Gap at charge neutrality of a Dirac cone in a hexagonal superlattice with plane group p31m

In the infinite plane, H = σ·p + U + mσz with p = −i∇ and

U = 0.2 C₂
m = 0.3 + 0.6 C₁
C₁ = cos(2x − y) + cos(x − 2y) + cos(x + y)
C₂ = sin(3x − 2y) + sin(3x − y) − sin(2x − 3y) − sin(2x + y) − sin(x − 3y) − sin(x + 2y)

The coordinates are the phases of the reciprocal basis vectors b₁ and b₂, the second anticlockwise of the first, and energies are in units of ħ|b₁| times the cone's velocity. Reciprocal vectors G = (h, j) have integer entries, and |G|² = h² + hj + j². Number the bands in order as …, −1, 1, …, continuing from the bare cones. Bound Δ = min E₁(k) − max E₋₁(k).

Bounds, including those on ‖W‖ and |k| below, are rounded outwards (lower ones down, upper ones up). Percentages and bounds on Δ come from the printed numbers.

Subdivision bounds the two entries of W = U + mσz: −1.12 ≤ 0.3 + 0.6 C₁ + 0.2 C₂ ≤ 2.11 and −2.11 ≤ −0.3 − 0.6 C₁ + 0.2 C₂ ≤ 1.12. So ‖W‖ ≤ 2.11.

H has no lowest level, so a truncated matrix A gives no bound by itself. In the window |E| < 0.6, and for |k| ≤ 0.578, an omitted wave keeps a margin d = |G| − 0.578 − 2.11 − 0.6. If every d is positive, the omitted block of H − E has an inverse between ±1/d, even while W is being switched on. So by the Schur complement, with N states kept, bands −1 and 1 lie between levels N/2 and N/2 + 1 of A − R and the same levels of A + R, where R = Σ W|p⟩⟨p|W/d over the omitted states. A bound counts only if it falls inside the window. Where a coarse search puts the edges:

states | least d | E₋₁ at Γ, in A | certified | E₁ at Γ, in A | certified
14 | (√3 − 0.578) − 2.71 ≈ −1.56 | −0.3000 | no bound | 0.3000 | no bound
38 | (√7 − 0.578) − 2.71 ≈ −0.64 | −0.1811 | no bound | 0.1811 | no bound
86 | (√13 − 0.578) − 2.71 ≈ 0.32 | −0.1854 | [−0.203, −0.161] | 0.1854 | [0.161, 0.203]
170 | (√25 − 0.578) − 2.71 ≈ 1.71 | −0.1854 | [−0.1860, −0.1849] | 0.1854 | [0.1849, 0.1860]
242 | (√36 − 0.578) − 2.71 ≈ 2.71 | −0.18538 | [−0.18542, −0.18534] | 0.18538 | [0.18534, 0.18542]

In A, E₋₁ is too low with 14 states and too high with 38 states, and E₁ is too low with 38 states and too high with 14 states. The lattice's symmetries, with the spin turned to match and time reversed for each reflection, leave 1/6 of the zone, a quadrilateral with corners Γ = (0, 0), M = (1/2, 0), M′ = (0, 1/2) and K = (1/3, 1/3).

k | bare cones | E₋₁ | E₁
Γ | 0, 0 | [−0.186, −0.185] | [0.185, 0.186]
M | −0.50, 0.50 | [−0.464, −0.463] | [0.463, 0.464]
K | −0.58, 0.58 | [−0.518, −0.516] | [0.516, 0.518]

A is affine in k. On a triangle, the top Ritz value of A + R in the centre's states up to band −1 is convex, and so greatest at a corner. Six triangles give E₋₁ ≤ −0.141:

corners | top Ritz value there
Γ, (0, 1/4), (1/6, 1/6) | −0.141, −0.274, −0.296
Γ, (1/4, 0), (1/6, 1/6) | −0.141, −0.274, −0.296
(0, 1/4), M′, (1/6, 1/6) | −0.280, −0.453, −0.294
(1/6, 1/6), M′, K | −0.300, −0.441, −0.497
(1/6, 1/6), M, K | −0.300, −0.440, −0.497
(1/4, 0), M, (1/6, 1/6) | −0.280, −0.453, −0.294

For E₁, add to A − R a large multiple of the projector on the centre's states up to band −1. By its rank, the least eigenvalue is still at most the level that bounds E₁. That is concave, and so least at a corner. Six triangles give E₁ ≥ 0.141:

corners | least eigenvalue there
Γ, (0, 1/4), (1/6, 1/6) | 0.141, 0.274, 0.296
Γ, (1/4, 0), (1/6, 1/6) | 0.141, 0.274, 0.296
(0, 1/4), M′, (1/6, 1/6) | 0.280, 0.453, 0.294
(1/6, 1/6), M′, K | 0.300, 0.441, 0.497
(1/6, 1/6), M, K | 0.300, 0.440, 0.497
(1/4, 0), M, (1/6, 1/6) | 0.280, 0.453, 0.294

Conversely, E₋₁ ≥ −0.18542 at Γ and E₁ ≤ 0.18542 there too, so Δ ≤ 0.37084. The slack is the distance to that, as a share of its size. Now bisect the worst cell repeatedly, each half keeping its parent's bound if that is better.

triangles | max E₋₁ ≤ | min E₁ ≥ | Δ ≥ | slack | time
6 + 6 | −0.141 | 0.141 | 0.282 | 24% | 1.4 s
24 + 24 | −0.18521 | 0.18521 | 0.37042 | 0.11% | 6.6 s

So 0.37042 ≤ Δ ≤ 0.37084. Discarding the cells whose bounds rule them out puts the maximum within 0.016 of Γ and the minimum within 0.016 of Γ, up to symmetry.